A correlation in the Blume–Capel model on the square–hexagon–dodecagon lattice

The infinite square–hexagon–dodecagon lattice has sites A to L in each cell (x,y). The bonds are A–B, A–C, A–L(0,−1), B–D, B–K(1,−1), C–D, C–E, D–F, E–G, E–H, F–I, F–J, G–J(−1,0), G–K, H–I, H–K, I–L, J–L and their translates, where a bare letter means cell 0. Each site has a spin σ = +1, 0 or −1. The Boltzmann weight has a factor (1/2)^(σᵢσⱼ) for each bond and (1/6)^(σᵢ²) for each site. Bound ⟨σᵢσⱼ⟩ on sites H and K, averaged over the lattice's symmetries, in any periodic Gibbs state.

Bounds are rounded outwards (lower ones down, upper ones up), and the gaps between them come from the printed numbers.

Averaging over lattice symmetries and reversing all spins keeps a state Gibbs. In a Gibbs state any finite set of free sites has Boltzmann probabilities given its boundary (the Dobrushin–Lanford–Ruelle equations), but the boundary's distribution is unknown. So any quantity's average lies between its least and greatest conditional mean, and terms that average to zero by symmetry may be added to it first. The tables give these conditional means, with one boundary state for each distinct row of means, and in each ⟨X⟩ is the wanted average.

Let site 0 = A be free, with the boundary 1 = B, 2 = C, 3 = L(0,−1). Take X = σ₀σ₂, Y = σ₀² and V = (σ₁² + σ₂² + σ₃²)/3. By symmetry ⟨Y⟩ = ⟨V⟩.
boundary | odds +:0:− | X | Y | V | X − (5/6)(Y − V) | X + (2/11)(Y − V)
+++ | 1:48:64 | −63/113 | 65/113 | 1 | −0.204 | −0.635
++0 | 1:24:16 | −15/41 | 17/41 | 2/3 | −0.156 | −0.412
++− | 1:12:4 | −3/17 | 5/17 | 1 | 0.412 | −0.305
+0+ | 1:24:16 | 0 | 17/41 | 2/3 | 0.210 | −0.046
+00 | 1:12:4 | 0 | 5/17 | 1/3 | 0.033 | −0.007
+0− | 1:6:1 | 0 | 1/4 | 2/3 | 0.347 | −0.076
+−+ | 1:12:4 | 3/17 | 5/17 | 1 | 0.765 | 9/187
0+0 | 1:12:4 | −3/17 | 5/17 | 1/3 | −0.144 | −0.184
000 | 1:6:1 | 0 | 1/4 | 0 | −5/24 | 0.045
X − (5/6)(Y − V) is least at 000, so ⟨X⟩ ≥ −5/24. X + (2/11)(Y − V) is greatest at +−+, so ⟨X⟩ ≤ 9/187.

Let sites 0 = A and 1 = C be free, with the boundary 2 = B, 3 = L(0,−1), 4 = D, 5 = E. Take X = σ₀σ₁, Y = (σ₀² + σ₁²)/2, V = (σ₂² + σ₃² + σ₄² + σ₅²)/4 and W = σ₂σ₄. By symmetry ⟨Y⟩ = ⟨V⟩ and ⟨X⟩ = ⟨W⟩.
boundary | X | Y | V | W | X − (1/5)(Y − V) + (1/13)(X − W) | X + (1/18)(Y − V) + (2/41)(X − W)
++++ | 0.0407 | 0.3790 | 1 | 1 | 0.091 | −0.041
+++0 | −0.011 | 0.343 | 3/4 | 1 | −0.007 | −0.083
+++− | −51/673 | 235/673 | 1 | 1 | −0.028 | −0.164
++0+ | −0.011 | 0.343 | 3/4 | 0 | 0.070 | −0.034
++00 | −51/673 | 235/673 | 1/2 | 0 | −0.051 | −0.088
++0− | −15/94 | 151/376 | 3/4 | 0 | −0.1022 | −0.187
++−+ | −51/673 | 235/673 | 1 | −1 | 0.125 | −0.067
++−0 | −15/94 | 151/376 | 3/4 | −1 | −0.025 | −0.138
++−− | −0.259 | 469/961 | 1 | −1 | −0.100 | −0.251
+0+0 | −15/577 | 169/577 | 1/2 | 1 | −0.063 | −0.088
+0+− | −15/277 | 79/277 | 3/4 | 1 | −0.042 | −0.131
+00+ | −15/577 | 169/577 | 1/2 | 0 | 0.013 | −0.039
+000 | −15/277 | 79/277 | 1/4 | 0 | −0.065 | −0.055
+00− | −15/151 | 49/151 | 1/2 | 0 | −0.072 | −0.114
+0−+ | −15/277 | 79/277 | 3/4 | −1 | 0.112 | −0.0338
+0−0 | −15/151 | 49/151 | 1/2 | −1 | 0.005 | −0.065
+−+− | −3/65 | 17/65 | 1 | 1 | 0.021 | −0.138
+−0+ | −15/277 | 79/277 | 3/4 | 0 | 0.035 | −0.083
+−00 | −3/65 | 17/65 | 1/2 | 0 | −0.002 | −0.062
+−−+ | −3/65 | 17/65 | 1 | −1 | 0.175 | −0.041
0000 | −3/65 | 17/65 | 0 | 0 | −0.102 | −0.034
X − (1/5)(Y − V) + (1/13)(X − W) is least at ++0−, so ⟨X⟩ ≥ −0.1022. X + (1/18)(Y − V) + (2/41)(X − W) is greatest at +0−+, so ⟨X⟩ ≤ −0.0338.

Let sites 0 = A, 1 = B and 2 = C be free, with the boundary 3 = L(0,−1), 4 = D, 5 = K(1,−1), 6 = E. Take X = σ₀σ₂, Y = σ₀², V = σ₃² and W = σ₂². By symmetry ⟨Y⟩ = ⟨V⟩ and ⟨W⟩ = ⟨V⟩.
boundary | X | Y | V | W | X − (5/6)(Y − V) + (21/29)(W − V) | X + (1/9)(Y − V) − (1/12)(W − V)
++++ | −0.0344 | 0.2793 | 1 | 0.4130 | 0.141 | −0.066
+++0 | −0.036 | 0.285 | 1 | 0.298 | 0.051 | −0.057
+++− | −0.052 | 0.294 | 1 | 0.263 | 0.003 | −0.069
++0+ | −0.022 | 0.285 | 1 | 0.408 | 0.145 | −0.052
++00 | −0.031 | 0.294 | 1 | 0.295 | 0.047 | −0.051
++0− | −0.054 | 169/553 | 1 | 0.263 | −0.009 | −0.070
++−+ | −0.011 | 0.294 | 1 | 0.403 | 0.145 | −0.040
++−0 | −15/553 | 169/553 | 1 | 0.2928 | 0.039 | −0.045
++−− | −0.0565 | 0.3199 | 1 | 0.2641 | −0.023 | −0.071
+0+− | −0.094 | 0.321 | 1 | 0.322 | −0.019 | −0.113
+00− | −3/29 | 49/145 | 1 | 0.326 | −0.040 | −0.121
+0−+ | −0.02349 | 0.32106 | 1 | 0.29052 | 0.029 | −0.040
+0−0 | −0.0596 | 49/145 | 1 | 0.2649 | −0.040 | −0.072
+0−− | −0.1138 | 0.3584 | 1 | 0.3295 | −0.065 | −0.129
+−+− | −0.166 | 0.360 | 1 | 0.459 | −0.024 | −0.192
+−0− | −0.1837 | 0.3823 | 1 | 0.4647 | −0.057 | −0.208
+−−+ | −0.063 | 0.360 | 1 | 0.266 | −0.061 | −0.073
+−−0 | −0.1252 | 0.3823 | 1 | 0.3336 | −0.093 | −0.138
+−−− | −0.2028 | 0.4084 | 1 | 0.4707 | −0.093 | −0.224
0+++ | −0.109 | 0.301 | 0 | 0.440 | −0.041 | −0.112
0++0 | −0.0720 | 0.2893 | 0 | 0.3138 | −0.086 | −0.066
0++− | −0.0496 | 0.2810 | 0 | 0.2624 | −0.0938 | −0.040
0+0+ | −0.0934 | 0.2893 | 0 | 0.4351 | −0.019 | −0.098
0+00 | −0.0638 | 0.2806 | 0 | 0.3104 | −0.073 | −0.058
0+0− | −0.0486 | 73/265 | 0 | 0.2622 | −0.088 | −0.040
0+−+ | −0.079 | 0.281 | 0 | 0.430 | −0.002 | −0.084
0+−0 | −3/53 | 73/265 | 0 | 277/901 | −0.064 | −0.052
0+−− | −0.0482 | 0.2734 | 0 | 0.2621 | −0.086 | −0.0397
00+− | −12/239 | 0.274 | 0 | 0.305 | −0.058 | −0.045
X − (5/6)(Y − V) + (21/29)(W − V) is least at 0++−, so ⟨X⟩ ≥ −0.0938. X + (1/9)(Y − V) − (1/12)(W − V) is greatest at 0+−−, so ⟨X⟩ ≤ −0.0397.

Using every such identity gives a linear program for the boundary states' probabilities. Each row below adds one set of free sites, which replaces any that it contains. Gaps are relative to |⟨σᵢσⱼ⟩|, which is 0.0584 at the last row's midpoint.
region added | unknowns | ⟨σᵢσⱼ⟩ ≥ | ⟨σᵢσⱼ⟩ ≤ | gap | time
each single site | 14 | −0.207 | 0.047 | 435% | 0.01 s
A, C | 25 | −0.089 | −0.036 | 91% | 0.01 s
A, B | 50 | −0.089 | −0.036 | 91% | 0.02 s
L(0,−1), A | 75 | −0.089 | −0.036 | 91% | 0.03 s
A, B, C | 66 | −0.076 | −0.045 | 53% | 0.04 s
A, C, E | 163 | −0.067 | −0.051 | 27% | 0.1 s
A, B, C, D | 139 | −0.067 | −0.051 | 27% | 0.04 s
A, B, C, D, E | 122 | −0.0615 | −0.0557 | 9.9% | 0.1 s
A, B, C, D, E, G | 365 | −0.0592 | −0.0575 | 2.9% | 3 s

In row 7, the range is [−0.141, −0.023] from one region and its own symmetries alone, [−0.080, −0.044] with identities between single sites and [−0.067, −0.051] with those between pairs. The largest shifts, in total variation, that each neighbour alone can cause in a site's distribution sum to as much as 3×636/1921 ≈ 0.993, so Dobrushin's criterion proves the Gibbs state unique. With the weight (1/2)^(σᵢσⱼ) changed to w^(σᵢσⱼ), row 7 gives [−0.826, −0.222] at w = 1/5, [−0.247, −0.105] at w = 1/3, [−0.029, −0.026] at w = 2/3 and [−0.015, −0.014] at w = 4/5.